Three proposed lower bounds for three attracting masses, 5, 5 and 7

In the 3D continuum (ħ = 1), three particles with masses 5, 5 and 7 have
H = p₁²/10 + p₂²/10 + p₃²/14 − 3/r₁₂ − 1/r₁₃ − 2/r₂₃.
E is the bottom of the spectrum at zero total momentum, with no exchange symmetry imposed.
Test these claims.
(a) Replace each −g/r by its tangent in r², −3g/(2d) + gr²/(2d³), with g/d³ = 3mᵢmⱼ. All six modes then have frequency √51, so E ≥ 3√51 − 1.5·(675^(1/3) + 105^(1/3) + 420^(1/3)).
(b) The local energy of exp(−15r₁₂/2 − 35r₁₃/12 − 35r₂₃/6) is −445/24 − (35/8)·cos θ₁ − (35/4)·cos θ₂ − (175/72)·cos θ₃, with θᵢ the angle at i. A triangle's cosines sum to at most 3/2, at 60°, so E ≥ −445/24 − (35/8 + 35/4 + 175/72)/2.
(c) With reduced masses 5/2, 35/12 and 35/12, no pair can lie below its own ground state, so E ≥ −45/4 − 35/24 − 35/6.

Final and intermediate bounds are rounded outwards (lower ones down, upper ones up) unless marked otherwise, with their coefficients rounded in the safe direction. The gap comes from the printed bounds.

1. A trial state. Any state's mean energy bounds E from above. Put r₁₂ = x + y, r₁₃ = x + z, r₂₃ = y + z, with volume r₁₂r₁₃r₂₃ dx dy dz. For the weight exp(−αx − βy − γz), let Π = αβγ. In units of 1/Π³, the overlap (the integral of 1) is 2(α + β + γ)(αβ + αγ + βγ) − 4Π, and the integral of 1/r₁₂ is 2α²β² + (α + β + γ)Π. By parts, ψ = e^(−F) has ⟨p²⟩ = ⟨∇²F⟩/2. Take ψ = exp(−5r₁₂/2 − 3r₁₃/2 − 2r₂₃).
ψ² has (α, β, γ) = (8, 9, 7), Π = 504 and overlap 2·24·191 − 4·504 = 7152. 1/r₁₂ gives 2·72² + 12096 = 22464, 1/r₁₃ gives 2·56² + 12096 = 18368 and 1/r₂₃ gives 2·63² + 12096 = 20034.
Then p₁² gives (5/2)·22464 + (3/2)·18368 = 83712, p₂² gives (5/2)·22464 + 2·20034 = 96228 and p₃² gives (3/2)·18368 + 2·20034 = 67620. The kinetic energy is 0.1·83712 + 0.1·96228 + (1/14)·67620 = 22824 and the net attraction is 3·22464 + 18368 + 2·20034 = 125828.
Multiplying the exponents by λ gives ⟨H⟩ ≤ 3.1913λ² − 17.593λ. At λ ≈ 2.756, E ≤ −17.593²/(4·3.1913) ≤ −24.24.

2. A bound that holds. Each of these momenta is conjugate to its pair's separation, and is squared using p₁ + p₂ + p₃ = 0:
k₁₂ = 0.6p₁ − 0.4p₂, k₁₂² = 0.6p₁² + 0.4p₂² − 0.24p₃²
k₁₃ = 0.4p₁ − 0.6p₃, k₁₃² = 0.4p₁² − 0.24p₂² + 0.6p₃²
k₂₃ = 0.4p₂ − 0.6p₃, k₂₃² = −0.24p₁² + 0.4p₂² + 0.6p₃²
The kinetic energy is at least 0.17k₁₂² + 0.067k₁₃² + 0.12k₂₃², term by term:
p₁²: 0.6·0.17 + 0.4·0.067 − 0.24·0.12 = 0.1
p₂²: 0.4·0.17 − 0.24·0.067 + 0.4·0.12 ≤ 0.1
p₃²: −0.24·0.17 + 0.6·0.067 + 0.6·0.12 ≤ 1/14
As ak² − g/r ≥ −g²/(4a), E ≥ −(9/0.17 + 1/0.067 + 4/0.12)/4 ≥ −25.30.

3. The claims.
(a) comes to −10.05 (rounded down), and is false: the trial state lies at least 14.19 below it. −1/r is concave in r², so its tangents lie above it, and the number is an upper bound.
(b) comes to −26.31 (rounded up). That's true, as E ≥ −25.30, but the argument fails. With unequal weights the equilateral triangle isn't the worst: the cosine terms reach 35/4 + 35/8 − 175/72 ≈ 10.69, not 7.778.
(c) comes to −18.55 (rounded down), and is false: the trial state lies at least 5.69 below it. At zero total momentum the pairs' kinetic energies add up to the total only with the weights (mᵢ + mⱼ)/17, which are 10/17, 12/17 and 12/17.

Result: −25.30 ≤ E ≤ −24.24. The gap is 4.4% of the trial state's total binding, 24.24.